Be₂⁷⁺ at a bond length of 4, lowest δu state: from a local energy fitted at a few configurations to a proof

An electron moves around two fixed nuclei on the z axis: A, of charge 4, at z = −2, and B, of charge 4, at z = 2. Its distances are a from A and b from B. E is the lowest level with angular momentum 2 about the z axis that is odd in z. In atomic units, without the constant Coulomb energy between A and B,
  H = −∇²/2 + V, with V = −4/a − 4/b.
A large variational calculation gives E ≈ −1.71037 (computed), and the continuum for this symmetry starts at 0. The task is to prove a lower bound without a basis set.

Use the prolate spheroidal coordinates λ = (a + b)/4 and μ = (a − b)/4, and let p = λ² − μ², so that λ ≥ 1, −1 ≤ μ ≤ 1 and V = −4λ/p. The lowest state is unique and has no nodes beyond those that its symmetry forces, so it is χ times a function of λ and μ that is even in μ, where χ = (x + iy)²z. As ∇²χ = 0, ∇²(χf) = χΔf, where Δf = ∇²f + 2∇χ·∇f/χ. Then
  |∇λ|² = (λ² − 1)/(4p), |∇μ|² = (1 − μ²)/(4p), ∇λ·∇μ = 0, Δλ = 2λ/p − 1/(2λp), Δμ = 1/(2μp) − 2μ/p.

The local energy of φ = χ exp(−S) is
  W = Hφ/φ = V + ΔS/2 − |∇S|²/2.
For any state ψ of this form, integration by parts gives ⟨ψ|H − W|ψ⟩ = ∫|∇ψ − ψ∇φ/φ|²/2 ≥ 0, so E ≥ inf W (Barta's inequality). Here S must be finite inside the region. It may have cusps, but no kink across a surface, which would add a delta function to W. It is easy to choose the coefficients that maximize the lowest W on a sample of configurations, but that proves nothing, since the optimum tends to push W down wherever it is not sampled. So minimize W numerically to find a counterexample, a simple configuration where W is lower, add it to the sample, and optimize again. The coefficients are rounded one at a time, optimizing the rest again. Rounding can lower W a little. The final bound is a round number just below inf W, and its gap to E comes from the printed numbers. Where W can diverge, the constraint is that its leading coefficient is not negative. Limits are for ε → 0⁺.

Take S = αλ + βμ² + γ/λ², for which
  W = 3γ(λ² − 1)/(4λ⁴p) + γ/(2λ⁴p) − 2γ/(λ²p) − α/(4λp) + β(1 − μ²)/(4p) + β/(2p) + (α − 4)λ/p − 2βμ²/p − β²μ²(1 − μ²)/(2p) − (α − 2γ/λ³)²(λ² − 1)/(8p).
The last two terms of S were picked by scanning about 25 simple ones, with constants sized from the variational wave function. That scan already optimized S over all configurations, and proved E ≥ −1.7195 with
  S = 3.67λ − 0.79μ² − 0.15/λ².
Here the coefficients are found again from a sample, and the known optimum's gap to E sets how finely to round, and when to stop.

Begin with a sample of typical configurations, drawn at random from the variational wave function and moved to the nearest points of a coarse grid:
  λ = 1.5, μ = 0.5 (2.0 from B): W = −5α²/64 + 5αγ/54 − 3β²/64 − 20γ²/729 + 2α/3 + 3β/32 − 49γ/162 − 3
  λ = 2, μ = 0.5 (3.0 from B): W = −α²/10 + αγ/20 − β²/40 − γ²/160 + α/2 + β/20 − 7γ/80 − 32/15
  λ = 1.25, μ = 0 (in the midplane): W ≈ −3.2 + 0.672α + 0.48β − 0.57754γ − (0.21213α − 0.21722γ)²
  λ = 2, μ = 1 (on the axis, 2.0 from B): W = −α²/8 + αγ/16 − γ²/128 + 5α/8 − β/2 − 7γ/64 − 8/3

Round 1. The best coefficients for the sample are about γ = 0.057, β = −0.72 and α = 3.685, and the lowest W in it is then −1.6941. That is above the computed E, so W must be lower somewhere else.
A counterexample is λ = 1, μ = 1 − ε (at B), where
  εW → 3α/8 − 3β/4 − 3γ/4 − 2.
With these coefficients that is −0.12, so W → −∞. Add it to the sample.

Round 2. The best coefficients for the sample are about γ = −0.107, β = −0.728 and α = 3.664, and the lowest W in it is then −1.7038. That is above the computed E, so W must be lower somewhere else.
A counterexample is λ = 1, μ = 0.98 (between A and B, 0.040 from B), where
  W = −0.4802β² + 625α/33 − 4703β/132 − 1250γ/33 − 10000/99.
With these coefficients that is −1.880. Add it to the sample.

Round 3. The best coefficients for the sample are about γ = −0.113, β = −0.728 and α = 3.662, and the lowest W in it is then −1.7039. That is above the computed E, so W must be lower somewhere else.
A counterexample is λ = 1, μ = 0.9 (between A and B, 0.20 from B), where
  W = −0.405β² + 75α/19 − 429β/76 − 150γ/19 − 400/19.
With these coefficients that is −1.811. Add it to the sample.

Round 4. The best coefficients for the sample are about γ = −0.127, β = −0.729 and α = 3.66, and the lowest W in it is then −1.7049. That is above the computed E, so W must be lower somewhere else.
A counterexample is λ = 1.1, μ = 0.8 (0.60 from B), where
  W ≈ −7.7193 + 1.5311α − 1.21053β − 2.11195γ − (0.214599α − 0.322462γ)² − (0.449561β)².
With these coefficients that is −1.7551. Add it to the sample.

Round 5. The best coefficients for the sample are about γ = −0.162, β = −0.73 and α = 3.654, and the lowest W in it is then −1.7071. That is above the computed E, so W must be lower somewhere else.
A counterexample is λ = 1.3, μ = 0.8 (1.0 from B), where
  W ≈ −4.95238 + 1.05495α − 0.657143β − 0.787788γ − (0.286606α − 0.260906γ)² − (0.331231β)².
With these coefficients that is −1.7358. Add it to the sample.

Round 6. The best coefficients for the sample are about γ = −0.112, β = −0.783 and α = 3.676, and the lowest W in it is then −1.7120.
A counterexample is λ = 1.1, μ = 0.7 (0.80 from B), where
  W ≈ −6.11111 + 1.21212α − 0.489583β − 1.67196γ − (0.190941α − 0.286913γ)² − (0.416583β)².
With these coefficients that is −1.7299. Add it to the sample.

Round 7. The best coefficients for the sample are about γ = −0.131, β = −0.777 and α = 3.671, and the lowest W in it is then −1.7122.
A counterexample is λ = 1.2, μ = 0.7 (1.0 from B), where
  W ≈ −5.05263 + 1.04386α − 0.371053β − 1.04065γ − (0.240613α − 0.278488γ)² − (0.362666β)².
With these coefficients that is −1.7214. Add it to the sample.

Round 8. The best coefficients for the sample are about γ = −0.16, β = −0.77 and α = 3.664, and the lowest W in it is then −1.7127.
A counterexample is λ = 1.4, μ = 0.7 (1.4 from B), where
  W ≈ −3.80952 + 0.830904α − 0.239796β − 0.478117γ − (0.285714α − 0.208247γ)² − (0.291548β)².
With these coefficients that is −1.7211. Add it to the sample.

Round 9. The best coefficients for the sample are about γ = −0.126, β = −0.8 and α = 3.68, and the lowest W in it is then −1.7158.
A counterexample is λ = 4, μ = 0.6 (6.8 from B), where
  W ≈ −1.02302 + 0.251758α − 0.00383632β − 0.00505764γ − (0.346244α − 0.0108201γ)² − (0.0858238β)².
With these coefficients that is −1.7246. Add it to the sample.

Round 10. The best coefficients for the sample are about γ = −0.14, β = −0.804 and α = 3.668, and the lowest W in it is then −1.7173.
A counterexample is λ = 1.3, μ = 0.6 (1.4 from B), where
  W ≈ −3.90977 + 0.832851α − 0.0451128β − 0.621938γ − (0.254656α − 0.231821γ)² − (0.294307β)².
With these coefficients that is −1.7217. Add it to the sample.

Round 11. The best coefficients for the sample are about γ = −0.17, β = −0.797 and α = 3.667, and the lowest W in it is then −1.7175.
A counterexample is λ = 1.5, μ = 0.6 (1.8 from B), where
  W ≈ −3.1746 + 0.70547α − 0.031746β − 0.32007γ − (0.28753α − 0.17039γ)² − (0.24689β)².
With these coefficients that is −1.7203. Add it to the sample.

Round 12. The best coefficients for the sample are about γ = −0.15, β = −0.787 and α = 3.669, and the lowest W in it is then −1.7185.
A counterexample is λ = 1.4, μ = 0.64 (1.5 from B), where
  W ≈ −3.612 + 0.78782α − 0.11068β − 0.45332γ − (0.27821α − 0.20278γ)² − (0.27926β)².
With these coefficients that is −1.7196. Add it to the sample.

Round 13. The best coefficients for the sample are about γ = −0.17, β = −0.78 and α = 3.67, and the lowest W in it is then −1.7191.
A counterexample is λ = 1.53, μ = 0.67 (1.7 from B), where
  W ≈ −3.2347 + 0.72231α − 0.13743β − 0.30634γ − (0.29764α − 0.16621γ)² − (0.25569β)².
With these coefficients that is −1.7200. Add it to the sample.

Round 14. The best coefficients for the sample are about γ = −0.15, β = −0.78 and α = 3.67, and the lowest W in it is then −1.7193.
No configuration is much lower now. With S = 3.67λ − 0.78μ² − 0.15/λ², the inequality W ≥ −1.7198, with its denominators cleared, was verified rigorously for all configurations by Bernstein subdivision. That proves E ≥ −1.7198, which leaves a gap of 0.0094 to the computed E. This bound is worse than the −1.7195 that the scan had already proved. Without rounding, the lowest W in the sample could reach −1.7191 (computed). So no coefficients can give more than about that, and the rest of the gap needs more terms.